Effective mass along ∇x from the ground state's density, in a body-centred cubic lattice with space group I4̄3d

In the infinite continuum, H = −∇² + (∇²√ρ)/√ρ has ground state √ρ, where

ρ = 1 + 0.35 C₁ − 0.08 C₂
C₁ = sin 2x cos y sin z + cyclic
C₂ = sin 3x cos y + cos 3x sin z + cyclic

For small k along ∇x the lowest band is φ|k|². Bound φ = m/m*, which is also a mean-field condensate's superfluid fraction at this density. “+ cyclic” adds the two images, under x → y → z → x, of all the terms before it in its sum.

Bounds are rounded outwards (lower ones down, upper ones up). Percentages come from the printed numbers.

For periodic u, the state √ρ exp(iκ(x + u)) has energy κ²J, where J = ⟨ρ|∇(x + u)|²⟩ is a mean over the cell. The best u is exact to order κ², so φ = min J. Subdividing the cell proves 0.42 ≤ ρ ≤ 1.62, so φ ≥ 0.42. By Cauchy–Schwarz, any conserved current also gives a lower bound. A uniform one gives φ ≥ 1/⟨1/ρ⟩ ≥ 0.94, and straight streamlines (Leggett) the mean of each line's harmonic mean, φ ≥ 0.94. At fixed x, ρ averages to 1, so no u(x) improves on φ ≤ 1.

Any u has a residual r = ∇·ρ∇(x + u), and correcting it would lower J by exactly ⟨r (−∇·ρ∇)⁻¹ r⟩. Replacing ρ there by its extremes puts the minimum between J − R/0.42 and J − R/1.62, where R = ⟨r (−∇²)⁻¹ r⟩. These 17 waves are needed, with −∇²f = tf:

wave | t | mean square
f₁ = cos 2x cos y sin z | 6 | 1/8
f₂ = cos x sin 2y cos z − sin x sin y sin 2z | 6 | 1/4
f₃ = cos 3x cos y − sin 3x sin z | 10 | 1/2
f₄ = cos x cos 3y − sin x sin 3z | 10 | 1/2
f₅ = cos x cos y + sin x sin z | 2 | 1/2
f₆ = sin 3x cos 2y sin z + cos 3x cos y cos 2z | 14 | 1/4
f₇ = cos 3x sin 2y cos z + sin 3x sin y sin 2z | 14 | 1/4
f₈ = sin x sin 3y sin 2z + cos x sin 2y cos 3z | 14 | 1/4
f₉ = sin 4x | 16 | 1/2
f₁₀ = sin x cos 4y sin z + cos x cos y cos 4z | 18 | 1/4
f₁₁ = sin 4x cos 2y − sin 4x cos 2z | 20 | 1/2
f₁₂ = sin 3x sin 3y sin 2z − cos 3x sin 2y cos 3z | 22 | 1/4
f₁₃ = sin 4x cos 2y cos 2z | 24 | 1/8
f₁₄ = cos 2x sin 4y sin 2z + cos 2x sin 2y sin 4z | 24 | 1/4
f₁₅ = cos 5x cos y + sin 5x sin z | 26 | 1/2
f₁₆ = sin 3x cos 4y sin z − cos 3x cos y cos 4z | 26 | 1/4
f₁₇ = sin 5x cos 2y sin z − cos 5x cos y cos 2z | 30 | 1/4

∇x·∇C₁ = 2 f₁ + f₂ and ∇x·∇C₂ = 3 f₃ + f₄. So u = 0 has r = 0.7 f₁ + 0.35 f₂ − 0.24 f₃ − 0.08 f₄ and R = 0.7²×(1/8)/6 + 0.35²×(1/4)/6 + 0.24²×(1/2)/10 + 0.08²×(1/2)/10 ≈ 0.018513, giving 0.955 ≤ φ ≤ 0.989. Next vary u in f₁.

−∇·(C₁∇f₁) = (3/8) f₂ + (7/8) f₇ − (7/8) f₈ + f₉ + (5/4) f₁₁ + (11/8) f₁₂ − (3/2) f₁₃
−∇·(C₂∇f₁) = −(1/4) f₅ + (5/4) f₆ − (7/4) f₁₀ + (5/2) f₁₄ + (11/4) f₁₅ + (11/4) f₁₆ + (13/4) f₁₇

With coefficient c₁, J = 1 − 0.175 c₁ + 0.75 c₁². Near its minimum, u = 0.12 f₁ has J ≈ 0.9898 and
r = −0.02 f₁ + 0.33425 f₂ − 0.24 f₃ − 0.08 f₄ − 0.0024 f₅ + 0.012 f₆ − 0.03675 f₇ + 0.03675 f₈ − 0.042 f₉ − 0.0168 f₁₀ − 0.0525 f₁₁ − 0.05775 f₁₂ + 0.063 f₁₃ + 0.024 f₁₄ + 0.0264 f₁₅ + 0.0264 f₁₆ + 0.0312 f₁₇.
Then R ≈ 0.00814 (its largest parts being 57% from f₂, 35% from f₃ and 3.9% from f₄), so 0.970 ≤ φ ≤ 0.985. The best u has the symmetry of ∇x·∇ρ, and all such waves up to a cutoff give:

symmetrized waves in u | J ≤ | φ ≥ | φ ≤ | width/(1 − φ) | time
10 with t ≤ 10 | 0.9818 | 0.9804 | 0.9815 | 5.8% | 0.9 ms
23 with t ≤ 20 | 0.98150 | 0.98074 | 0.98131 | 3.0% | 1 ms
53 with t ≤ 34 | 0.981200 | 0.981114 | 0.981178 | 0.34% | 2 ms
117 with t ≤ 56 | 0.9811642 | 0.9811539 | 0.9811616 | 0.041% | 3 ms
261 with t ≤ 98 | 0.98115957 | 0.98115897 | 0.98115942 | 0.0024% | 6 ms

So 1.01920236 ≤ m*/m ≤ 1.01920284. Second order in ρ − 1 gives 1 − 0.018513, which is provably too high, by about 1.7% of 1 − φ.

Changing the modulation gives:

ρ | second order | certified φ
1 + 0.175 C₁ − 0.04 C₂ | 0.9954 | [0.9953, 0.9954]
1 − 0.08 C₂ | 0.9968 | [0.9967, 0.9968]
1 + 0.35 C₁ | 0.9847 | [0.9846, 0.9847]